Temple and Schur bounds for Cu₄ as a cubane

All 4 sites are Cu²⁺ (s = 1/2). H = Σ J Sᵢ·Sⱼ over 6 bonds (model values, cm⁻¹):
J = 45 on 1–3
J = 40 on 2–4
J = 20 on 1–2, 1–4, 2–3
J = 15 on 3–4
Bound E(S), the lowest energy of total spin S, and find the ground state's spin.

Bounds are rounded outwards (lower ones down, upper ones up), and the terms of Schur's sum are rounded up. Errors and differences come from the printed numbers.

With S(…) summing spins, H is H₀ = 45 S₁·S₃ + 40 S₂·S₄ + 20 S(1,3)·S(2,4) plus V = −5 S₃·S₄. If S(1,3) and S(2,4) have spins a and b, H₀ has Kambe's levels ε = 12.5 a(a+1) + 10 b(b+1) + 10 S(S+1) − 63.75. Also −5 S₃·S₄ ≥ −5×(1/2)×(1/2) = −1.25.

By Weyl, a sector's nth level is at least its nth ε − 1.25; ρ is this bound for n = 2. Its first Kambe state has ⟨H⟩ = η ≥ E, where each bond of V adds J × projection factors × the dot product of the groups it joins. V's squared elements w to other states follow from 6j symbols, and only nonzero ones are listed. Temple gives E ≥ η − Σw/(ρ − η) if η < ρ. The Schur complement gives E ≥ L if L < ρ and Σ w/(ε − 1.25 − L) ≤ η − L.

S = 1, 3 multiplets: (a, b) = (0, 1) at ε = −23.75, (1, 0) at −18.75, (1, 1) at 1.25.
  η = −23.75 + 0 = −23.75, and ρ = −20.
  To (1, 0) at −18.75: w = 5²×1/16 = 1.5625
  To (1, 1) at 1.25: w = 5²×1/8 = 3.125
  Temple: E ≥ −23.75 − 4.6875/3.75 ≥ −25.000.
  Schur: L = −24.247 works, as 1.5625/4.247 + 3.125/24.247 ≤ 0.368 + 0.1289 = 0.4969 ≤ 0.497.

S = 0, 2 multiplets: (a, b) = (0, 0) at ε = −63.75, (1, 1) at −18.75.
  η = −63.75 + 0 = −63.75, and ρ = −20.
  To (1, 1) at −18.75: w = 5²×3/16 = 4.6875
  Temple: E ≥ −63.75 − 4.6875/43.75 ≥ −63.858.
  Schur: L = −63.857 works, as 4.6875/43.857 ≤ 0.1069 ≤ 0.107.

Diagonalization certifies −24.1121 ≤ E(1) ≤ −24.1120. Errors from that upper end, relative to η − E ≈ −23.75 + 24.112 = 0.362, with Schur and Ritz keeping the lowest Kambe states exactly:
  Weyl: ≥ −25 (245%)
  Temple: ≥ −25.000 (245%)
  1 state: ≥ −24.247 (37%), ≤ −23.75 (100%)
  2 states: ≥ −24.1192 (2.0%), ≤ −24.045 (19%)
Second-order perturbation theory, −23.75 − 1.5625/5 − 3.125/25 ≈ −24.188, is too low by 21% of η − E.

For other spins Weyl gives E(2) ≥ 40 from (1, 1). So S = 0 is lowest, by between −24.1121 + 63.75 = 39.6379 and −24.112 + 63.857 = 39.745 cm⁻¹.